Moment hierarchy for the spin-1/2 Heisenberg model on a five-coordinated tetragonal net, J = (1, 1, 1)

Spins 1/2 sit on an infinite five-coordinated tetragonal net. Its 3D cell has eight sites (A1 to A8), and A3(0,−1,−1) is A3 shifted by (0,−1,−1) cells. Each cell's 20 bonds form three symmetry classes:
class 1, J₁ = 1: A1–A3(0,−1,−1), A2–A5, A4–A8, A6–A7 (making dimers)
class 2, J₂ = 1: A1–A4, A1–A4(0,0,−1), A2–A3, A2–A3(0,0,−1), A5–A6, A5–A6(0,0,−1), A7–A8(0,1,0), A7–A8(0,1,1) (making chains)
class 3, J₃ = 1: A1–A2, A1–A8(−1,0,0), A2–A6(−1,0,−1), A3–A4(−1,1,0), A3–A5(0,1,0), A4–A7, A5–A7(−1,0,0), A6–A8(0,0,1) (making squares)
H = Σ J Sᵢ·Sⱼ counts each bond once, with ħ = 1. Bound the ground-state energy per site, e.

Bounds and proved ranges are rounded outwards (lower ends down, upper ends up), and a tiny safety margin can shift even round values. Gaps and percentages come from the printed numbers.

Let c₁, c₂, c₃ be the means of ⟨S·S⟩ over each class. Then e = 0.5 c₁ + c₂ + c₃. Squares give a first bound. Their four-spin terms cancel by S×S = iS, and an unbonded pair is given its extreme S·S.
Let S be A1's spin, and L₁ the spin of A3(0,−1,−1), L₂ the sum over A4, A4(0,0,−1) and L₃ the sum over A2, A8(−1,0,0). For U = −3.5 S − 0.5 L₁ − 0.5 L₂ − 0.5 L₃ + iS×(L₁ + L₂ + L₃) and V = 1.8 + S·(L₁ + L₂ + L₃),
  0 ≤ U†·U + V² = 12.4275 + 12.1 S·L₁ + 12.1 S·L₂ + 12.1 S·L₃ + L₁² + 2L₁·L₂ + 2L₁·L₃ + L₂² + 2L₂·L₃ + L₃².
On average S·L₁ = c₁, S·L₂ = 2c₂, S·L₃ = 2c₃, L₁² = 0.75, L₁·L₂ ≤ 0.5, L₁·L₃ ≤ 0.5, L₂² ≤ 2, L₂·L₃ ≤ 1 and L₃² ≤ 2, so 12.1 c₁ + 24.2 c₂ + 24.2 c₃ ≥ −21.1775.
Multiplying by 0.04132 gives e ≥ −0.87506 + R, with the remainder R = 0.00003 c₁ + 0.00006 c₂ + 0.00006 c₃ (rounded away from zero). Since c₁ ≥ −3/4, c₂ ≥ −3/4 and c₃ ≥ −3/4, R ≥ −0.00012. So e ≥ −0.8752.

Any state bounds e from above. These repeat a unit along the given cell vectors, perhaps with commuting or disjoint gates on top, so that interval arithmetic can evaluate them on the infinite lattice.
optimized unit | repeated by | e ≤
16 unentangled spins | (1,1,0) (1,−1,0) (0,0,1) | −0.625 + 10⁻⁶
16 spins with 40 commuting gates exp(−iθSᶻSᶻ), one a bond, in local axes | (1,1,0) (1,−1,0) (0,0,1) | −0.7617
one 16-site cluster | (1,1,0) (1,−1,0) (0,0,1) | −0.7049
one 16-site cluster joined by four 4-site gates | (1,1,0) (1,−1,0) (0,0,1) | −0.7472

The matrix ⟨P†Q⟩ over any list of operators is positive semidefinite in every state. A ground state averaged over symmetries keeps its energy, so entries can be equated under translations and 8 point operations, and many vanish or coincide by spin symmetries and time reversal. Optimizing over the remaining entries, or moments, is a semidefinite program, whose dual certificate is verified in interval arithmetic. The list is centred on A1, with 1 included, and reach is the sum of an operator's sites' distances from the centre, in bonds. For example, with A1, A3(0,−1,−1), A4 as sites 0 to 2, the matrix's real part, summed over components, includes
P \ Q | S₀ | S₁ | S₂ | iS₀×S₁ | iS₀×S₂
S₀ | 3/4 | c₁ | c₂ | −c₁ | −c₂
S₁ | c₁ | 3/4 | ⟨S₁·S₂⟩ | c₁ | 0
S₂ | c₂ | ⟨S₁·S₂⟩ | 3/4 | 0 | c₂
iS₀×S₁ | −c₁ | c₁ | 0 | 3/8 − (1/2)c₁ | (1/2)⟨S₁·S₂⟩
iS₀×S₂ | −c₂ | 0 | c₂ | (1/2)⟨S₁·S₂⟩ | 3/8 − (1/2)c₂

rung | operators added (how many) | moments | e ≥ | relative gap to −0.7617 | uncertified c₁, c₂, c₃ | seconds
1 | Sᵢ to reach 1 (6) | 13 | −1.8751 | 146% | −0.75, −0.75, −0.75 | <0.1
2 | Sᵢ to reach 2 (25) | 86 | −1.8751 | 146% | −0.75, −0.75, −0.75 | <0.1
3 | Sᵢ·Sⱼ on bonds to reach 3 (25) | 265 | −1.2148 | 59% | −0.49, −0.49, −0.49 | <0.1
4 | Sᵢ×Sⱼ on bonds to reach 1 (5) | 265 | −0.8723 | 15% | −0.35, −0.35, −0.35 | <0.1
5 | rank-2 SᵢSⱼ on bonds to reach 1 (5) | 265 | −0.8723 | 15% | −0.35, −0.35, −0.35 | <0.1
6 | products of spins two steps apart to reach 2 (87) | 1140 | −0.8335 | 9.4% | −0.33, −0.33, −0.34 | 0.8
7 | three-spin products to reach 2 (40) | 1140 | −0.8334 | 9.4% | −0.33, −0.33, −0.34 | 1
8 | Sᵢ·Sⱼ on bonds to reach 5 (100); Sᵢ×Sⱼ on bonds to reach 3 (25); rank-2 SᵢSⱼ on bonds to reach 3 (25); three-spin products to reach 4 (124) | 4297 | −0.8066 | 5.9% | −0.32, −0.32, −0.33 | 25
Rank 2 is the symmetric traceless part of the tensor product, and pairs two steps apart get all three products. Three-spin products live on connected triples, as Sᵢ(Sⱼ·Sₖ) and Sᵢ·(Sⱼ×Sₖ). The levels of a three-arm star require c₁ + 2c₃ ≥ −1.25, but rungs 1, 2 and 3 have −2.25, −2.25 and −1.47. Rung 4 has −1.05.

Starting from rung 7's −0.8334, each group of operators is either dropped or extended by one shell, and the extensions' gains were used to choose rung 8:
operators | e ≥ if dropped | next reach (how many) | moments | e ≥ if extended
Sᵢ | −0.8334 | 3 (72) | 2430 | −0.8137
Sᵢ·Sⱼ on bonds | −0.8334 | 5 (100) | 3051 | −0.8312
Sᵢ×Sⱼ on bonds | −0.8334 | 3 (25) | 2131 | −0.8129
rank-2 SᵢSⱼ on bonds | −0.8334 | 3 (25) | 2131 | −0.8334
products of spins two steps apart | −0.8714 | not run | – | –
three-spin products | −0.8335 | 3 (120) | 2131 | −0.8123
Dropping products of spins two steps apart costs most, 0.038 or 53% of that rung's gap. Of the extensions that were run, that of three-spin products gains most, 0.0211 or 29% of that rung's gap. Adding Sᵢ·Sⱼ on bonds gained 0.6603 at first, but none of that is lost by dropping them now.

Rung 8 raises the −0.8752 worked out above to −0.8066, with a separate certificate that isn't printed. So −0.8066 ≤ e ≤ −0.7617, which is 0.1367 to 0.1816 below the unentangled state's −0.625. Quantum Monte Carlo on 768 sites at temperature 1/40 gives an uncertified −0.7749 ± 0.0001, 71% of the way from the lower bound to the upper. Minimizing and maximizing a mean under rung 7 and e ≤ −0.7617 bounds it too.
symmetry-averaged mean | rung 8, uncertified | best trial state | proved range
c₁ | −0.320 | −0.305 | −0.543 to −0.089
c₂ | −0.320 | −0.305 | −0.440 to −0.172
c₃ | −0.327 | −0.305 | −0.445 to −0.174
S·S on A1–A5 (2 steps) | 0.207 | not run | ≥ −0.014
S·S on A1–A6(−1,0,−1) (2 steps) | 0.218 | not run | ≥ −0.030
S·S on A1–A6(0,0,−1) (3 steps) | −0.206 | not run | −0.512 to 0.246
S·S on A1–A3(0,−1,0) (3 steps) | −0.205 | not run | not run
S·S on A1–A6(0,−1,−1) (4 steps) | 0.275 | not run | not run

At other values of J₃, rung 7 and a state with commuting gates, its repeating unit and angles chosen afresh for each row, give these bounds, beside the rung's uncertified means:
J₃ | e ≥ | e ≤ | relative gap | c₁ | c₂ | c₃ | S·S on A1–A5
0.25 | −0.6307 | −0.5660 | 11% | −0.39 | −0.39 | −0.18 | 0.16
0.5 | −0.6851 | −0.6229 | 10% | −0.37 | −0.37 | −0.25 | 0.20
0.75 | −0.7539 | −0.6886 | 9.5% | −0.35 | −0.35 | −0.30 | 0.21
1.25 | −0.9209 | −0.8405 | 9.6% | −0.31 | −0.31 | −0.36 | 0.21
1.5 | −1.0146 | −0.9239 | 9.8% | −0.29 | −0.29 | −0.39 | 0.21
2 | −1.2158 | −1.1002 | 11% | −0.25 | −0.26 | −0.42 | 0.19